Anisotropic Rabi model with a Stark term: bounds on ⟨σz⟩

A doublet (σz = ±1, σ₊ = σ₋† = |↑⟩⟨↓|) couples to an untruncated oscillator a. In units of a's quantum,
H = a†a + 1.5σz − 0.25σz a†a + 0.4(aσ₊ + a†σ₋) + (a†σ₊ + aσ₋).
Enclose ⟨σz⟩ in the lowest of the states that H connects to |0,↓⟩ (no quanta).

Bounds are rounded outwards (lower ones down, upper ones up), and pivots are rounded down. Widths come from the printed numbers.

aσ₊ annihilates |0,↓⟩, and a†σ₊ and a†σ₋ alternately generate |0,↓⟩, |1,↑⟩, |2,↓⟩, |3,↑⟩, |4,↓⟩, …. In this chain d(n) = ⟨n|H|n⟩ and β(n) = ⟨n−1|H|n⟩², counting sites from 0.
|2j,↓⟩: d(2j) = 2j − 1.5 + 0.25(2j) = 2.5j − 1.5, β(2j) = 0.16(2j).
|2j+1,↑⟩: d(2j+1) = (2j+1) + 1.5 − 0.25(2j+1) = 1.5j + 2.25, β(2j+1) = 2j+1.
Thus d = −1.5, 2.25, 1, 3.75, 3.5, 5.25, 6, 6.75, … and β = 0, 1, 0.32, 3, 0.64, 5, 0.96, 7, ….

The lowest state is a trial state for H + εσz, whose lowest level therefore obeys E(ε) ≤ E(0) + ε⟨σz⟩. So E(0) is needed from above, and E(±ε) from below. The state ψ = (50, −13, 3, −1) has Σψ² = 2679 and Σdψ² = −3750 + 380.25 + 9 + 3.75 = −3357, and the links subtract 2(650√1 + 39√0.32 + 3√3) ≥ 1354.51, so ⟨H⟩ ≤ (−3357 − 1354.51)/2679 ≤ −1.7586. Its own value of σz, (−2500 + 169 − 9 + 1)/2679 ≈ −0.873, is no bound.

For ε = 0.05, d(2j) = 2.5j − 1.55 and d(2j+1) = 1.5j + 2.3. For any weight q > 0, a link can lower the energy by at most qψ(n)² + (β/q)ψ(n−1)², by a completed square. So H ≥ diag R, with R(n) = d(n) − q(n) − β(n+1)/q(n+1) and q(0) = 0. The weights q(2j) = 0.5(2j) and q(2j+1) = 0.625(2j+1) give
R(2j) = 2.5j − 1.55 − 0.5(2j) − 1.6 = 1.5j − 3.15,
R(2j+1) = 1.5j + 2.3 − 0.625(2j+1) − 0.32 = 0.25j + 1.355.
Beyond site 3, R(n) ≥ R(4) = −0.15 ≥ x = −1.8029, so there the pivots of H − x, eliminated inwards by p(n) = d(n) − x − β(n+1)/p(n+1), are at least q(n). From q(4) = 2, rounding down:
p(3): 5.6029 − 0.64/2 → 5.2829
p(2): 2.7529 − 3/5.2829 → 2.185
p(1): 4.1029 − 0.32/2.185 → 3.9564
p(0): 0.2529 − 1/3.9564 → 0.0001
All are positive, so E(0.05) ≥ −1.8029.

For ε = −0.05, d(2j) = 2.5j − 1.45 and d(2j+1) = 1.5j + 2.2. The same q gives R(2j) = 1.5j − 3.05 and R(2j+1) = 0.25j + 1.255. Beyond site 3, R(n) ≥ R(4) = −0.05 ≥ x = −1.7155, and from q(4) = 2:
p(3): 5.4155 − 0.64/2 → 5.0955
p(2): 2.7655 − 3/5.0955 → 2.1767
p(1): 3.9155 − 0.32/2.1767 → 3.7684
p(0): 0.2655 − 1/3.7684 → 0.0001
So E(−0.05) ≥ −1.7155.

Hence ⟨σz⟩ ≥ (−1.8029 + 1.7586)/0.05 = −0.886 and ⟨σz⟩ ≤ (−1.7586 + 1.7155)/0.05 = −0.862. With more digits in the energies:
last site kept | ε | lower | upper | width/range of σz
1 | ±0.1 | −1.08 | −0.65 | 0.22
1 | ±0.01 | −2.89 | 1.17 | 2.0
1 | ±0.001 | −21.2 | 19.4 | 20
3 | ±0.1 | −0.881 | −0.866 | 0.0075
3 | ±0.01 | −0.889 | −0.859 | 0.015
3 | ±0.001 | −1.02 | −0.73 | 0.15
7 | ±0.1 | −0.880 | −0.868 | 0.0060
7 | ±0.01 | −0.8747 | −0.8735 | 6.0e-4
7 | ±0.001 | −0.87419 | −0.87406 | 6.5e-5

The curvature −E″(0) ≈ 0.11 adds about 0.11|ε| to the width at small ε, while errors in the energies are divided by |ε|. From the row with last site 7 and ε = ±0.001, −0.87419 ≤ ⟨σz⟩ ≤ −0.87406.